Lower bounds from smaller clusters, for charges (+2, −1, +1, −1) of masses (∞, 3, 2, 1) in a plane

Four point charges move in a continuous plane, with H = Σ pᵢ²/2mᵢ + Σᵢ<ⱼ qᵢqⱼ/rᵢⱼ and ħ = 1. Particles 1 to 4 have charges +2, −1, +1, −1 and masses ∞, 3, 2, 1. E is the bottom of the spectrum. Labels such as 12 name groups of particles. Bound E by splitting H.

Bounds are rounded outwards (lower ones down, upper ones up). Gaps, and percentages of them, come from the printed numbers.

If H is split into pieces, E is at least the sum of their ground energies. An attraction −g/r with kinetic energy νk²/2, where the momentum k is conjugate to the separation, has the ground energy −2g²/ν. An isolated pair has ν = 1/mᵢ + 1/mⱼ:
attracting pairs | g | ν | energy alone
12 | 2 | 1/3 | −24
14 | 2 | 1 | −8
23 | 1 | 5/6 | −2.4
34 | 1 | 1.5 | −4/3

Drop the repulsions (13, 24) and divide each particle's kinetic energy equally among its attractions. Rounded down, the pairs get ν₁₂ = 1/6; ν₁₄ = 0.5; ν₂₃ = 5/12; ν₃₄ = 0.75, so E ≥ −2[4/(1/6) + 4/0.5 + 1/(5/12) + 1/0.75] ≥ −71.467. Better, particle 2 gives all to 12; 3 gives 0.75 to 23 and 0.25 to 34; 4 gives 0.75 to 14 and 0.25 to 34. Then ν₁₂ = 1/3; ν₁₄ = 0.75; ν₂₃ = ν₃₄ = 0.375, and E ≥ −2[4/(1/3) + 4/0.75 + 2 × 1/0.375] ≥ −45.334.

Any combination Σcₙpₙ with cⱼ − cᵢ = 1 (and c₁ = 0) is conjugate to the separation of i and j. A semidefinite program picks
k₁₂ = p₂ + 0.13p₃ + 0.02p₄, ν₁₂ = 0.325
k₁₄ = 0.12p₃ + p₄, ν₁₄ = 0.846
k₂₃ = −0.12p₂ + 0.88p₃ + 0.1p₄, ν₂₃ = 0.441
k₃₄ = −0.01p₂ − 0.49p₃ + 0.51p₄, ν₃₄ = 0.559
To three decimals, Σνk² is 0.331p₂² + 0.493p₃² + 0.996p₄² − 0.003p₂·p₃ − 0.003p₂·p₄ + 0.003p₃·p₄, and twice the kinetic energy is 0.333p₂² + 0.5p₃² + p₄². Unrounded, the latter minus the former is positive semidefinite. So E ≥ −2[4/0.325 + 4/0.846 + 1/0.441 + 1/0.559] ≥ −42.185.

A triple can also keep part of a repulsion. Each takes a positive part of the kinetic form, which fixes its three ν (rounded here, with their shares of the isolated values; the rest of each is spent in triples that lack that pair). Its energy is at least inf (hφ)/φ for its Hamiltonian h and any φ > 0 (Barta). Here log φ is a polynomial of 255 terms in compactified distances, and Bernstein expansions verify the infimum. With optimized shares:
124: potential −1.18/r₁₂ − 1.34/r₁₄ + 1/r₂₄, with ν₁₂ = 0.1950 (59%), ν₁₄ = 0.4952 (50%), ν₂₄ = 0.6486 (49%). Its pair 12 alone would have −14.28, and the triple is above −15.1521.
123: potential −0.82/r₁₂ − 1/r₂₃ + 1.02/r₁₃, with ν₁₂ = 0.1383 (41%), ν₂₃ = 0.3761 (45%), ν₁₃ = 0.1332 (27%). Its pair 12 alone would have −9.724, and the triple is above −9.7782.
134: potential −0.66/r₁₄ − 1/r₃₄ + 0.98/r₁₃, with ν₁₄ = 0.5017 (50%), ν₃₄ = 1.1775 (79%), ν₁₃ = 0.2960 (59%). Its pair 14 alone would have −1.736, and the triple is above −1.9189.
No attraction goes to 234. So E ≥ −15.1521 − 9.7782 − 1.9189 ≥ −26.850.

From above, 200 correlated Gaussians give E ≤ −26.467, in ball arithmetic. Relative to that energy:
pieces | E ≥ | gap | seconds
pairs, equal shares | −71.467 | 170% | –
pairs, tuned shares | −45.334 | 71% | –
pairs, mixed momenta | −42.185 | 59% | 0.05
triples | −26.850 | 1.4% | 190
Thus −26.850 ≤ E ≤ −26.467, from the row for triples. Triples close 98% of the gap that pairs leave.

The rest is uncertified. The triples' own trial energies add up to −26.695, so up to about 40% of their gap comes from bounding them, and the rest from the splitting. With the repulsions dropped, the best triples would give about −40.9. In the Gaussian state the repulsion is 1.70 (13) and 4.08 (24), or 37% of the pairs' gap of 15.718. Each triple's mean in that state exceeds its bound. The last column is the loss, relative to |E|, of the best splitting without that triple and its copies.
triple | mean | excess, over all copies | loss without it
124 | −15.0051 | 0.1470 | 20%
123 | −9.6763 | 0.1019 | 14%
134 | −1.7859 | 0.1330 | 8.1%

The relaxations' optimal ⟨1/r⟩, beside the Gaussian state's:
pairs | coupling | pairs' optimum | triples' optimum | Gaussians
12 | −2 | 24.6 | 24 | 23.7
13 | +2 | dropped | 1.1 | 0.850
14 | −2 | 9.46 | 4.7 | 4.71
23 | −1 | 9.07 | 1.3 | 0.865
24 | +1 | dropped | 3.8 | 4.08
34 | −1 | 7.16 | 1.8 | 1.12